Ground-state bootstrap of two capacitively coupled Josephson junctions

Superconducting islands 1 and 2 and the ground, 0, are joined by the junctions 1–2 and 2–0 (area 0.5). A junction of the default area, 1, has capacitance C and Josephson energy 6, in units of e²/2C. A further capacitance 2C joins each of 1–0 and 2–0. H = 4nᵀc⁻¹n + V, where c is the capacitance matrix in units of C, nⱼ = −i ∂/∂φⱼ counts Cooper pairs, with no cut-off, and
  V = −3 cos φ₂ − 6 cos(φ₁ − φ₂).
Bound the ground energy E₀ on both sides.

Bounds, including derived ones, are rounded outwards (lower ones down, upper ones up). Gaps and growth factors come from the printed numbers.

Here c = [3, −1; −1, 3.5], so the charging energy is (28n₁² + 16n₁n₂ + 24n₂²)/19. The ground state is invariant under (φ₁, φ₂) → (−φ₁, −φ₂). For an angle θ, write i[H, θ] = 2κm with [θ, m] = i, and V′ = i[m, V]. The stationarity of m sin tθ is the recursion 2κt⟨m cos tθ m⟩ = ⟨V′ sin tθ⟩ − ½κt³⟨cos tθ⟩. For instance, at t = 1:
  θ = φ₁ − φ₂: κ = 36/19, m = (5n₁ − 4n₂)/9, V′ = (−4 sin φ₂ + 18 sin(φ₁ − φ₂))/3
    ⟨m cos θ m⟩ = (171 + 38⟨cos φ₁⟩ − 54⟨cos(φ₁ − φ₂)⟩ − 38⟨cos(φ₁ − 2φ₂)⟩ − 171⟨cos(2φ₁ − 2φ₂)⟩)/216
  θ = φ₂: κ = 24/19, m = (n₁ + 3n₂)/3, V′ = 3 sin φ₂ − 4 sin(φ₁ − φ₂)
    ⟨m cos θ m⟩ = (57 + 76⟨cos φ₁⟩ − 24⟨cos φ₂⟩ − 57⟨cos 2φ₂⟩ − 76⟨cos(φ₁ − 2φ₂)⟩)/96

For a real periodic F, H is the local energy ε = (H exp F)/exp F plus a positive form in the operators ∂ⱼ − ∂ⱼF. Take
  F = 0.7 cos φ₂ + cos(φ₁ − φ₂)
  ∂₁F = −sin(φ₁ − φ₂)
  ∂₂F = −0.7 sin φ₂ + sin(φ₁ − φ₂)
  ε = (−597 − 280 cos φ₁ − 1005 cos φ₂ − 1950 cos(φ₁ − φ₂) + 147 cos 2φ₂ + 280 cos(φ₁ − 2φ₂) + 450 cos(2φ₁ − 2φ₂))/475
A sum of squares proves ε ≥ −6.32, so E₀ ≥ −6.32. With more harmonics,
  F = 0.3 cos φ₁ + 1.07 cos φ₂ + 1.25 cos(φ₁ − φ₂) − 0.06 cos 2φ₂ − 0.02 cos(φ₁ − 2φ₂) − 0.06 cos(2φ₁ − 2φ₂)
  ε = (−217871 − 66104 cos φ₁ − 172192 cos φ₂ + 5148 cos 2φ₁ + 24840 cos(φ₁ + φ₂) − 326560 cos(φ₁ − φ₂) + 40254 cos 2φ₂ + 47772 cos(2φ₁ − φ₂) − 1440 cos(φ₁ + 2φ₂) + 102840 cos(φ₁ − 2φ₂) − 15408 cos 3φ₂ + 97065 cos(2φ₁ − 2φ₂) − 16280 cos(φ₁ − 3φ₂) + 864 cos 4φ₂ − 3600 cos(3φ₁ − 2φ₂) − 16772 cos(2φ₁ − 3φ₂) + 480 cos(φ₁ − 4φ₂) − 27000 cos(3φ₁ − 3φ₂) + 1244 cos(2φ₁ − 4φ₂) + 624 cos(3φ₁ − 4φ₂) + 1296 cos(4φ₁ − 4φ₂))/95000
Now ε ≥ −5.74, so E₀ ≥ −5.74.

At level L, an operator O combines products of up to L of V's exponentials, and of up to L − 1 with one nⱼ. Every state has ⟨O†O⟩ ≥ 0, and the ground state is stationary and has ⟨O†[H, O]⟩ ≥ 0 too. The least and greatest ⟨H⟩ that they allow bound E₀, by exactly checked semidefinite duals. The gap is from the lower bound to the best trial energy, relative to the zero-point energy, E₀ − min V ≈ 3.42.

L | operators | lower, from ⟨O†O⟩ alone | lower | upper | gap | seconds
1 | 7 | −5.91 | −5.85 | none | 0.080 | 0.07
2 | 23 | −5.599 | −5.5831 | −4.71 | 0.0020 | 0.2
3 | 51 | −5.5805 | −5.57663 | −5.513 | 9.7×10⁻⁵ | 2
4 | 91 | −5.5777 | −5.576321 | −5.554 | 6.7×10⁻⁶ | 12

Trial states give E₀ ≤ −4.84 (a product state) and E₀ ≤ −5.576298 (all |nⱼ| ≤ 15). With constraints left out at level 2:

restriction | lower | distance from the best trial energy grows by
no exponential multiplies an nⱼ | −5.638 | ×9.1
only multiples of one term's angle | −5.5840 | ×1.1
no product of two exponentials | −5.612 | ×5.2
no new operator uses φ₁ − φ₂ | −5.74 | ×24
no new operator uses φ₂ | −5.671 | ×14

The constraints bound other means too. The last two columns are uncertified.

mean of | certified at level 2, with ⟨H⟩ ≤ the trial energy | an optimum of ⟨O†O⟩ ≥ 0 at level 1 | product state
cos(φ₁ − φ₂) | [0.8020, 0.8066] | 0.81 | 0.69
cos φ₂ | [0.7786, 0.7881] | 0.79 | 0.86
n₁² | [0.614, 0.635] | 0.51 | 0.59
n₁n₂ | [−0.464, −0.450] | −0.37 | 0 within 10⁻⁴
n₂² | [0.839, 0.857] | 0.68 | 0.82

O = −sin φ₂ − 0.5 sin(φ₁ − φ₂) has zero mean, ⟨O[H, O]⟩ ≤ 0.68 and ⟨O²⟩ ≥ 0.295, so E₁ − E₀ ≤ 2.306 (diagonalization gives 1.928). The harmonic approximation min V + ½Σω, with min V ≈ −9 and ω ≈ 2.18, 5.06, gives −5.38, which is provably too high.